The ground-state spin of V₄Cr₄ as a pair of butterflies linked at the wing tips

Sites 1, 2, 5, 6 are V⁴⁺ (s = 1/2); sites 3, 4, 7, 8 are Cr³⁺ (s = 3/2). H = Σ J Sᵢ·Sⱼ over 12 bonds (model values, cm⁻¹):
J = 60 on 1–2, 5–6
J = 20 on 1–3, 1–4, 2–3, 2–4, 5–7, 5–8, 6–7, 6–8
J = 4 on 3–7, 4–8
Without diagonalizing, which total spin from 0 to 8 has the least energy E(S)? M is the total Sᶻ.

Bounds are rounded outwards (lower ones down, upper ones up) unless marked “about”. Differences and the percentage come from the printed bounds.

Lieb–Mattis fails on the loop 1–2–3–1, with its 3 antiferromagnetic bonds. A best collinear state turns 3, 4, 5, 6 down and frustrates 1–2, 5–6, for an energy −168 + 2×30 = −108 and |M| = 0.

S(A) sums the spins on the sites A, and a ⊗ b → c gives the sizes of two spins and of their sum. In a coupled state Sᵢ acts as gᵢS(A) (projection theorem), with g = 1 at first. Joining A to B adds the energy K times the product S(A)·S(B), where K = Σ J gᵢgⱼ over the bonds between them:
  Align S(1,2) to 1: g = 1/2, inner bonds 60×0.25 = 15.
  Align S(3,4) to 3: g = 1/2.
  Align S(5,6) to 1: g = 1/2, inner bonds 60×0.25 = 15.
  Align S(7,8) to 3: g = 1/2.
  S(1,2) with S(3,4), 1 ⊗ 3 → 2: product (6 − 2 − 12)/2 = −4, K = 4×20×(1/2)×(1/2) = 20, energy −80; g scales by (2 − 4)/6 = −1/3 and 4/3.
  S(1,2,3,4) with S(5,6), 2 ⊗ 1 → 3: product (12 − 6 − 2)/2 = 2, K = 0, energy 0; g scales by (6 + 2)/12 = 2/3 and 1/3.
  S(1…6) with S(7,8), 3 ⊗ 3 → 0: product (0 − 12 − 12)/2 = −12, K = 2×4×(4/9)×(1/2) + 4×20×(1/6)×(1/2) = 76/9, energy −304/3.
So min E ≤ 2×15 − 80 − 304/3 = −454/3, with S = 0. A matrix-product state certifies E(0) ≤ −152.2. Any sector with a lower bound above that is out.

Split H − 60M into solvable pieces, whose minima add up to a lower bound. M′ is a piece's own M:
  20 S₁·S₂ is least at 1/2 ⊗ 1/2 → 0: 20×(−0.75) = −15; likewise S₅·S₆
  4 S₃·S₇ − 12M′ is least at 3/2 ⊗ 3/2 → 2: 4×(−0.75) − 12×2 = −27; likewise S₄·S₈
  10 S(1,2,3)² − 30M′ is least at spin 1/2: 10×0.75 − 30×(1/2) = −7.5; likewise S(1,2,4)², S(5,6,7)² and S(5,6,8)²
Bonds in several pieces get their full J: 3×20 = 60 on 1–2 (and bonds equivalent by symmetry). The pieces' fields total 2×30 = 60 on 1, 2, 5, 6; 30 + 12 = 42 on 3, 4, 7, 8. The field missing on single spins costs at most 4×18×(3/2) = 108. Subtract the squares' s(s+1) terms, 210. The sum is −2×15 − 2×27 − 4×7.5 − 108 − 210 = −432, so at M = S, E(S) ≥ −432 + 60S. That reaches −152.2 at S ≈ 4.66, and excludes S ≥ 5.

A moment bound minimizes ⟨H⟩ requiring only ⟨O†O⟩ ≥ 0 for spin polynomials O of a given degree (at degree 3, scalars and vectors on connected sites), and that S² acts as S(S+1) in the moments used. Optimality adds two facts about a sector's lowest state: ⟨[H, Sᵢ·Sⱼ×Sₖ]⟩ = 0, and ⟨[O, [H, O]]⟩ ≥ 0 for O = Σ c Sᵢ·Sⱼ. Certified bounds on E(S) (costs are for S = 0), with a dash where one wasn't run:
S | multiplets | degree 1 (7 moments, <0.1 s) ≥ | degree 2 (53, <0.1 s) ≥ | + optimality (53, 0.1 s) ≥ | + degree 3 (143, 0.2 s) ≥ | trial ≤
0 | 46 | −220.01 | −152.57 | −152.42 | −152.21 | −152.20
1 | 120 | −216.09 | −149.27 | −149.09 | −148.75 | −148.68
2 | 152 | −208.27 | −142.60 | – | – | –
3 | 140 | −196.53 | −132.54 | – | – | –
4 | 100 | −180.87 | −118.99 | – | – | –
The spins not listed are already excluded.

Degree 1 removes none; degree 2 removes S = 1 to 4. E(0) is enclosed to 0.01 cm⁻¹ (0.0066% of 152.2). So the ground state has S = 0, as the collinear state suggests. The lowest level of another spin lies between −148.75 + 152.2 = 3.45 and −148.68 + 152.21 = 3.53 cm⁻¹ higher. In H − hM, no higher spin crosses before h = 3.45 cm⁻¹, about 3.7 T at g = 2 (0.9337 cm⁻¹ per tesla).

Uncertified, symmetrized ⟨Sᵢ·Sⱼ⟩ at S = 0 in the last relaxation (trial state in brackets), for one bond of each symmetry class: 0.25 (0.25) on 1–2, −1.00 (−1.00) on 1–3, −2.86 (−2.86) on 3–7.